Zero-point isotope shift between ¹²C¹²⁷I and ¹³C¹²⁷I

The ²Π state of ¹²C¹²⁷I, not rotating and with electron spin ignored, is modelled in cm⁻¹ on the whole line by

H = −3.45969 d²/dx² + V, V = 29190y² − 1000y³ + 2100y⁴ − 600y⁵, y = 1 − e⁻ˣ < 1.

Here x = 1.5(r − 2.037) for a bond length r in Å, and the reduced mass 10.9633 u gives the kinetic coefficient K = 3.45969. V was fitted to CCSD(T)/def2-TZVPP energies from 1.79 to 2.44 Å (rms error 3 cm⁻¹ about its unrounded minimum) and made to keep a single well outside that range; the rounded numbers define H.

For ¹³C¹²⁷I (reduced mass 11.7948 u) V is the same and K = 3.2158. With E(K) the lowest eigenvalue, bound Δ = E(3.45969) − E(3.2158), and the rms spread of r in ¹²C¹²⁷I. All claims are about this model, not about experiment.

Bounds, including derived ones and any figure marked "at least", are rounded outwards (lower ones down, upper ones up). Percentages of Δ come from the printed bounds, and ⟨V⟩ is the printed upper bound less the kinetic energy.

Sturm's theorem gives V ≥ 29075(y − 7×10⁻⁵)² − 0.04, a Morse curve, so at each K used below

E(K) ≥ 0.99993√(29075K) − K/4 − 0.04.

This is 316.232 for ¹²C¹²⁷I and 304.911 for ¹³C¹²⁷I. The state exp(−px − be⁻ˣ) has kinetic energy Kp/2. For ¹²C¹²⁷I, p = 91.47 and b = 92 give 158.22892 and ⟨V⟩ ≈ 158.84707, so E ≤ 317.07599, with energy variance 1.335. For ¹³C¹²⁷I, p = 94.87 and b = 95.4 give 152.54147 and ⟨V⟩ ≈ 153.17879, so E ≤ 305.72026, with energy variance 1.184. From V ≥ 29000y², the next levels are at least 942.4 and 908.9. Temple's inequality subtracts 1.335/625.32 and 1.184/603.18, leaving the lower bounds 317.07384 and 305.71829.

Subtracting gives 10.5 ≤ Δ ≤ 12.2 with the Morse bound. But H is linear in K, so E(K) is concave, and the slope Δ/0.24389 lies between those of chords reaching a distance h further out on either side, to fictitious masses. Errors in E are then multiplied by 0.24389/h, while curvature costs more as h grows. With h = 0.5, the Morse formula gives E(3.95969) ≥ 338.251 and E(2.7158) ≥ 280.262, so

(338.251 − 317.07599)/0.5 ≤ Δ/0.24389 ≤ (305.72026 − 280.262)/0.5, or 10.3 ≤ Δ ≤ 12.5.

The table repeats this with three grades of bound on E, each also calculated at the fictitious masses. The last multiplies the trial state by a sextic in y (6 ms per mass), which gives [317.0753067, 317.0753068] and [305.7196429, 305.7196430] for the two real ones.

Δ from | Morse | Temple | Temple, 7 functions
subtraction | [10.5, 12.2] | [11.3535, 11.3577] | [11.3556637, 11.3556639]
h = 2 | [9.7, 14.4] | [9.8, 14.4] | [9.8, 14.4]
h = 0.5 | [10.3, 12.5] | [10.7, 12.1] | [10.7, 12.1]
h = 0.1 | [8.9, 13.6] | [11.06, 11.67] | [11.07, 11.66]
h = 0.03 | [4, 19] | [11.10, 11.62] | [11.12, 11.60]
h = 0.006 | [−24, 45] | [11.05, 11.66] | [11.14, 11.58]

With the Morse bound, subtraction (15% of Δ) beats the best chords (19%, at h = 0.5). With Temple's, subtraction (0.037% of Δ) beats the best chords (4.6%, at h = 0.03). With 7 functions, subtraction (1.8×10⁻⁶% of Δ) beats the best chords (3.9%, at h = 0.006). The table's best ends give 11.3556637 ≤ Δ ≤ 11.3556639 cm⁻¹. The harmonic rule √29190·(√3.45969 − √3.2158) = 11.4058 is too high by at least 0.050; less the Morse term 0.24389/4 it is 11.3448, too low by at least 0.010.

The slope dE/dK is ⟨−d²/dx²⟩. Chords to K = 3.45969 ± 0.003, with 11 functions, put it between 45.7113 and 45.7313, so Heisenberg's inequality gives Var x ≥ 1/(4·45.7313). In the other direction, the sum rule Σₙ(Eₙ − E₀)|x₀ₙ|² = 3.45969 gives Var x ≤ 3.45969/(E₁ − E₀). From V ≥ 29100y² − 4, E₂ ≥ 1560, and Lehmann's method with 10 functions proves E₁ − E₀ ≥ 629.02. Dividing by the scale 1.5 Å⁻¹, the rms spread of r in ¹²C¹²⁷I lies in [4.929, 4.945] pm. A grid solution has 4.937 pm, with 0.59% of the sum rule beyond n = 1 (both uncertified). The harmonic value 4.9186 pm is too low by at least 0.010 pm.

Gaps and ratios use the printed bounds unless stated. Intermediate decimals and uncertified values are each rounded from full precision, but the Morse term is subtracted from the harmonic rule as printed.